Lattice gas on the Shastry–Sutherland lattice, with V₁, V₂, V₄ and W

The infinite Shastry–Sutherland lattice has sites (1,−2), (−2,−1), (2,1), (−1,2), repeated with periods (6,0) and (0,6), with metric R² = x² + y². Each site has an occupation n = 0 or 1, and H = Σ V nᵢnⱼ + Σ W nᵢnⱼnₖ, counting each pair once, with couplings labelled by symmetry class. W acts on every image of the triangle (2,1), (−1,2), (1,4) (1 per site).

class | R² | example | pairs per site
1 | 8 | (4,−1) to (2,1) | 1/2
2 | 10 | (2,1) to (−1,2) | 2
4 | 32 | (1,−2) to (5,2) | 1/2

Bound the least energy per site E₀ at each density θ from 0 to 1, for (V₁, V₂, V₄, W) = (−10, 5, 3, −5), (12, 10, −4, −1), (3, 2, 1, −1), (20, 13, 10, 9), (8, 7, 4, −3), (8, 3, 3, 2), (3, 3, 1, −1), (12, 9, 4, 4), (2, 1, 2, 1) and (12, 13, 2, −6).

With spatial averages θ = ⟨n⟩, P = ⟨nᵢnⱼ⟩ and T = ⟨nᵢnⱼnₖ⟩, the energy per site is E = (1/2)V₁P₁ + 2V₂P₂ + (1/2)V₄P₄ + WT. An inequality that holds in every state of a small cluster can be averaged over all the cluster's symmetry images. That makes it a linear constraint on these moments in any configuration, periodic or not. Below, a, b, c, … are the values on a cluster's sites, in order, and brackets give the classes of their pairs. Coexisting domains of two structures attain the chord between their points (θ, E). Kanamori's method proves a chord to be E₀ by writing E minus the chord as a sum of nonnegative terms.

For (−10, 5, 3, −5), E = −5P₁ + 10P₂ + (3/2)P₄ − 5T. A search of periodic cells suggests these structures, with moments (θ, P₁, P₂, P₄, T):
I: the empty lattice; (0, 0, 0, 0, 0); E = 0
II: particles only where y ≡ 1, 8 mod 9 (12-site cell); (1/3, 1/3, 0, 0, 0); E = −5/3
III: particles only where x ≡ 1 mod 2 (4-site cell); (1/2, 1/2, 0, 1/2, 0); E = −7/4
IV: vacancies only where y ≡ 1, 8 mod 9 (12-site cell); (2/3, 2/3, 1/3, 1/3, 1/3); E = −7/6
V: the full lattice; (1, 1, 1, 1, 1); E = 3/2

On the triangle a (2,1), b (−1,2), c (1,4) [ab, ac in class 2; abc in T], ⟨ab(1−c) + ac(1−b)⟩ = 2P₂ − 2T, so L₁ = P₂ − T ≥ 0.
On the triangle a (2,1), b (−1,2), c (1,4) [bc in class 1; ab, ac in 2; abc in T], ⟨b(1−a)(1−c) + c(1−a)(1−b)⟩ = 2θ − 2P₁ − 2P₂ + 2T, so L₂ = θ − P₁ − P₂ + T ≥ 0.
Chord I–II is exact, as E + 5θ = 10L₁ + 5L₂ + 5P₂ + (3/2)P₄ ≥ 0.
On (1,−2), (2,1), (5,2) [ab, bc in 2; ac in 4], the integer N = a+b+c has ⟨N⟩ = 3θ and ⟨N²⟩ = 3θ + 4P₂ + 2P₄, so (N−1)(N−2) ≥ 0 gives L₃ = 1 − 3θ + 2P₂ + P₄ ≥ 0.
Chord II–III is exact, as E − (−(1/2)θ − 3/2) = 10L₁ + 5L₂ + (3/2)L₃ + 2P₂ ≥ 0.
On (2,1), (−1,2) [in class 2], L₄ = ⟨(1−a)(1−b)⟩ = 1 − 2θ + P₂ ≥ 0.
Chord III–IV is exact, as E − ((7/2)θ − 7/2) = 10L₁ + 5L₂ + (3/2)L₃ + 2L₄ ≥ 0.
On (1,−2), (5,2) [in class 4], L₅ = ⟨(1−a)(1−b)⟩ = 1 − 2θ + P₄ ≥ 0.
Chord IV–V is exact, as E − (8θ − 13/2) = 10L₁ + 5L₂ + 5L₄ + (3/2)L₅ ≥ 0.

So at chemical potential μ the ground state has θ = 1/3 for −5 < μ < −1/2, θ = 1/2 for −1/2 < μ < 7/2 and θ = 2/3 for 7/2 < μ < 8. A linear program at fixed θ also bounds E₀, starting from the range that the one-site moment leaves each term alone (Fréchet's inequalities). The table gives its bound at the θ of II, III and IV as larger clusters are admitted, and the worst gap there, relative to the 11/4 by which III beats a random arrangement with the same θ, which has E = 1.

θ | 1/3 | 1/2 | 2/3 | gap
each term alone (Fréchet) | −10/3 | −5 | −17/6 | 118%
plus L on ≤ 3 sites | −5/3 | −7/4 | −7/6 | 0

For (12, 10, −4, −1), E = 6P₁ + 20P₂ − 2P₄ − T. The candidates are:
I: θ = 0, E = 0
VI: particles only where y ≡ 1, 5 mod 9 (12-site cell); (1/3, 0, 0, 1/3, 0); E = −2/3
III: θ = 1/2, E = 2
VII: vacancies only where y ≡ 1, 5 mod 9 (12-site cell); (2/3, 1/3, 1/3, 2/3, 0); E = 22/3
V: θ = 1, E = 23

On the sites of L₅, L₆ = ⟨b(1−a)⟩ = θ − P₄ ≥ 0.
Chord I–VI is exact, as E + 2θ = L₁ + 2L₆ + 6P₁ + 19P₂ ≥ 0.
On the sites of L₂, L₇ = ⟨(1−a)(1−b)(1−c)⟩ = 1 − 3θ + P₁ + 2P₂ − T ≥ 0.
Chord VI–III is exact, as E − (16θ − 6) = 2L₆ + 6L₇ + 8P₂ + 5T ≥ 0.
Chord III–VII is exact, as E − (32θ − 14) = 8L₄ + 2L₆ + 6L₇ + 5T ≥ 0.
On (4,−1), (2,1) [in class 1], L₈ = ⟨(1−a)(1−b)⟩ = 1 − 2θ + P₁ ≥ 0.
Chord VII–V is exact, as E − (47θ − 24) = 18L₄ + 2L₆ + L₇ + 5L₈ ≥ 0.
So θ = 1/3 for −2 < μ < 16, θ = 1/2 for 16 < μ < 32 and θ = 2/3 for 32 < μ < 47. At θ = 1/2 the linear program's bound, with Fréchet's inequalities always kept, drops from 2 to −1 without L₇. No other single L matters there.

For (3, 2, 1, −1), E = (3/2)P₁ + 4P₂ + (1/2)P₄ − T. The candidates are:
I: θ = 0, E = 0
VIII: particles only where x + y ≡ 2 mod 3 (4-site cell); (1/4, 0, 0, 0, 0); E = 0
VI: θ = 1/3, E = 1/6
IX: particles only where x ≡ 2 mod 3 (4-site cell); (1/2, 0, 1/4, 0, 0); E = 1
X: vacancies only where x + y ≡ 2 mod 3 (4-site cell); (3/4, 1/2, 1/2, 1/2, 1/4); E = 11/4
V: θ = 1, E = 5

Chord I–VIII is exact, as E = L₁ + (3/2)P₁ + 3P₂ + (1/2)P₄ ≥ 0.
On the rhombus a (1,−2), b (4,−1), c (2,1), d (5,2) [bc in 1; ab, ac, bd, cd in 2; ad in 4], N = a+b+c+d has ⟨N⟩ = 4θ and ⟨N²⟩ = 4θ + 2P₁ + 8P₂ + 2P₄, so (N−1)(N−2) ≥ 0 gives L₉ = 1 − 4θ + P₁ + 4P₂ + P₄ ≥ 0.
Chord VIII–VI is exact, as E − (2θ − 1/2) = L₁ + (1/2)L₉ + P₁ + P₂ ≥ 0.
Chord VI–IX is exact, as E − (5θ − 3/2) = L₇ + (1/2)L₉ ≥ 0.
On the sites of L₉, N = a+b+c+d has ⟨N⟩ = 4θ and ⟨N²⟩ = 4θ + 2P₁ + 8P₂ + 2P₄, so (N−2)(N−3) ≥ 0 gives L₁₀ = 3 − 8θ + P₁ + 4P₂ + P₄ ≥ 0.
Chord IX–X is exact, as E − (7θ − 5/2) = L₇ + (1/2)L₁₀ ≥ 0.
Chord X–V is exact, as E − (9θ − 4) = 2L₄ + (1/2)L₅ + L₇ + (1/2)L₈ ≥ 0.
So θ = 1/4 for 0 < μ < 2, θ = 1/3 for 2 < μ < 5, θ = 1/2 for 5 < μ < 7 and θ = 3/4 for 7 < μ < 9. At θ = 1/3 the linear program's bound drops from 1/6 to 0 without L₉. No other single L matters there.

For (20, 13, 10, 9), E = 10P₁ + 26P₂ + 5P₄ + 9T. The candidates are:
I: θ = 0, E = 0
VIII: θ = 1/4, E = 0
VI: θ = 1/3, E = 5/3
IX: θ = 1/2, E = 13/2
VII: θ = 2/3, E = 46/3
X: θ = 3/4, E = 91/4
V: θ = 1, E = 50

Chord I–VIII is exact, as E = 10P₁ + 26P₂ + 5P₄ + 9T ≥ 0.
Chord VIII–VI is exact, as E − (20θ − 5) = 5L₉ + 5P₁ + 6P₂ + 9T ≥ 0.
Chord VI–IX is exact, as E − (29θ − 8) = 3L₇ + 5L₉ + 2P₁ + 12T ≥ 0.
Chord IX–VII is exact, as E − (53θ − 20) = 3L₇ + 2L₈ + 5L₁₀ + 12T ≥ 0.
Chord VII–X is exact, as E − (89θ − 44) = 9L₂ + 15L₄ + 14L₈ + 5L₁₀ ≥ 0.
Chord X–V is exact, as E − (109θ − 59) = 9L₂ + 35L₄ + 5L₅ + 19L₈ ≥ 0.
So θ = 1/4 for 0 < μ < 20, θ = 1/3 for 20 < μ < 29, θ = 1/2 for 29 < μ < 53, θ = 2/3 for 53 < μ < 89 and θ = 3/4 for 89 < μ < 109. At θ = 2/3 the linear program's bound drops from 46/3 to 41/3 without L₁₀. No other single L matters there.

For (8, 7, 4, −3), E = 4P₁ + 14P₂ + 2P₄ − 3T. The candidates are:
I: θ = 0, E = 0
VIII: θ = 1/4, E = 0
VI: θ = 1/3, E = 2/3
III: θ = 1/2, E = 3
IV: θ = 2/3, E = 7
X: θ = 3/4, E = 37/4
V: θ = 1, E = 17

Chord I–VIII is exact, as E = 3L₁ + 4P₁ + 11P₂ + 2P₄ ≥ 0.
Chord VIII–VI is exact, as E − (8θ − 2) = 3L₁ + 2L₉ + 2P₁ + 3P₂ ≥ 0.
Chord VI–III is exact, as E − (14θ − 4) = (4/3)L₁ + (1/3)L₆ + (5/3)L₇ + (7/3)L₉ ≥ 0.
Chord III–IV is exact, as E − (24θ − 9) = L₁ + L₄ + 2L₇ + 2L₁₀ ≥ 0.
Chord IV–X is exact, as E − (27θ − 11) = 4L₄ + L₅ + 3L₇ + L₁₀ ≥ 0.
Chord X–V is exact, as E − (31θ − 14) = 8L₄ + 2L₅ + 3L₇ + L₈ ≥ 0.
So θ = 1/4 for 0 < μ < 8, θ = 1/3 for 8 < μ < 14, θ = 1/2 for 14 < μ < 24, θ = 2/3 for 24 < μ < 27 and θ = 3/4 for 27 < μ < 31. At θ = 1/2 the linear program's bound drops from 3 to 19/8 without L₇. No other single L matters there.

For (8, 3, 3, 2), E = 4P₁ + 6P₂ + (3/2)P₄ + 2T. The candidates are:
I: θ = 0, E = 0
VIII: θ = 1/4, E = 0
IX: θ = 1/2, E = 3/2
VII: θ = 2/3, E = 13/3
X: θ = 3/4, E = 25/4
V: θ = 1, E = 27/2

Chord I–VIII is exact, as E = 4P₁ + 6P₂ + (3/2)P₄ + 2T ≥ 0.
Chord VIII–IX is exact, as E − (6θ − 3/2) = (3/2)L₉ + (5/2)P₁ + 2T ≥ 0.
Chord IX–VII is exact, as E − (17θ − 7) = (5/2)L₈ + (3/2)L₁₀ + 2T ≥ 0.
Chord VII–X is exact, as E − (23θ − 11) = 2L₂ + 2L₄ + (9/2)L₈ + (3/2)L₁₀ ≥ 0.
Chord X–V is exact, as E − (29θ − 31/2) = 2L₂ + 8L₄ + (3/2)L₅ + 6L₈ ≥ 0.
So θ = 1/4 for 0 < μ < 6, θ = 1/2 for 6 < μ < 17, θ = 2/3 for 17 < μ < 23 and θ = 3/4 for 23 < μ < 29.

For (3, 3, 1, −1), E = (3/2)P₁ + 6P₂ + (1/2)P₄ − T. The candidates are:
I: θ = 0, E = 0
VIII: θ = 1/4, E = 0
VI: θ = 1/3, E = 1/6
III: θ = 1/2, E = 1
X: θ = 3/4, E = 15/4
V: θ = 1, E = 7

Chord I–VIII is exact, as E = L₁ + (3/2)P₁ + 5P₂ + (1/2)P₄ ≥ 0.
Chord VIII–VI is exact, as E − (2θ − 1/2) = L₁ + (1/2)L₉ + P₁ + 3P₂ ≥ 0.
Chord VI–III is exact, as E − (5θ − 3/2) = L₇ + (1/2)L₉ + 2P₂ ≥ 0.
Chord III–X is exact, as E − (11θ − 9/2) = 2L₄ + L₇ + (1/2)L₁₀ ≥ 0.
Chord X–V is exact, as E − (13θ − 6) = 4L₄ + (1/2)L₅ + L₇ + (1/2)L₈ ≥ 0.
So θ = 1/4 for 0 < μ < 2, θ = 1/3 for 2 < μ < 5, θ = 1/2 for 5 < μ < 11 and θ = 3/4 for 11 < μ < 13. At θ = 1/2 the linear program's bound drops from 1 to 7/8 without L₇. No other single L matters there.

For (12, 9, 4, 4), E = 6P₁ + 18P₂ + 2P₄ + 4T. The candidates are:
I: θ = 0, E = 0
VIII: θ = 1/4, E = 0
VI: θ = 1/3, E = 2/3
III: θ = 1/2, E = 4
VII: θ = 2/3, E = 28/3
X: θ = 3/4, E = 14
V: θ = 1, E = 30

Chord I–VIII is exact, as E = 6P₁ + 18P₂ + 2P₄ + 4T ≥ 0.
Chord VIII–VI is exact, as E − (8θ − 2) = 2L₉ + 4P₁ + 10P₂ + 4T ≥ 0.
Chord VI–III is exact, as E − (20θ − 6) = 4L₇ + 2L₉ + 2P₂ + 8T ≥ 0.
Chord III–VII is exact, as E − (32θ − 12) = L₆ + 3L₇ + 3L₁₀ + 7T ≥ 0.
Chord VII–X is exact, as E − (56θ − 28) = 4L₂ + 14L₄ + 8L₈ + 2L₁₀ ≥ 0.
Chord X–V is exact, as E − (64θ − 34) = 4L₂ + 22L₄ + 2L₅ + 10L₈ ≥ 0.
So θ = 1/4 for 0 < μ < 8, θ = 1/3 for 8 < μ < 20, θ = 1/2 for 20 < μ < 32, θ = 2/3 for 32 < μ < 56 and θ = 3/4 for 56 < μ < 64. At θ = 2/3 the linear program's bound drops from 28/3 to 26/3 without L₁₀. No other single L matters there.

For (2, 1, 2, 1), E = P₁ + 2P₂ + P₄ + T. The candidates are:
I: θ = 0, E = 0
VIII: θ = 1/4, E = 0
IX: θ = 1/2, E = 1/2
X: θ = 3/4, E = 9/4
V: θ = 1, E = 5

Chord I–VIII is exact, as E = P₁ + 2P₂ + P₄ + T ≥ 0.
Chord VIII–IX is exact, as E − (2θ − 1/2) = (1/2)L₉ + (1/2)P₁ + (1/2)P₄ + T ≥ 0.
On the sites of L₁, L₁₁ = ⟨a(1−b)(1−c)⟩ = θ − 2P₂ + T ≥ 0.
Chord IX–X is exact, as E − (7θ − 3) = L₁₀ + L₁₁ ≥ 0.
Chord X–V is exact, as E − (11θ − 6) = 4L₄ + L₅ + L₈ + L₁₁ ≥ 0.
So θ = 1/4 for 0 < μ < 2, θ = 1/2 for 2 < μ < 7 and θ = 3/4 for 7 < μ < 11.

For (12, 13, 2, −6), E = 6P₁ + 26P₂ + P₄ − 6T. The candidates are:
I: θ = 0, E = 0
VIII: θ = 1/4, E = 0
VI: θ = 1/3, E = 1/3
III: θ = 1/2, E = 7/2
IV: θ = 2/3, E = 11
V: θ = 1, E = 27

Chord I–VIII is exact, as E = 6L₁ + 6P₁ + 20P₂ + P₄ ≥ 0.
Chord VIII–VI is exact, as E − (4θ − 1) = 6L₁ + L₉ + 5P₁ + 16P₂ ≥ 0.
Chord VI–III is exact, as E − (19θ − 6) = L₁ + 5L₇ + L₉ + 11P₂ ≥ 0.
Chord III–IV is exact, as E − (45θ − 19) = L₁ + 11L₄ + 5L₇ + L₁₀ ≥ 0.
Chord IV–V is exact, as E − (48θ − 21) = 14L₄ + L₅ + 6L₇ ≥ 0.
So θ = 1/4 for 0 < μ < 4, θ = 1/3 for 4 < μ < 19, θ = 1/2 for 19 < μ < 45 and θ = 2/3 for 45 < μ < 48. At θ = 1/2 the linear program's bound drops from 7/2 to 3 without L₇. No other single L matters there.

The searches whose results were kept took 0.3 s.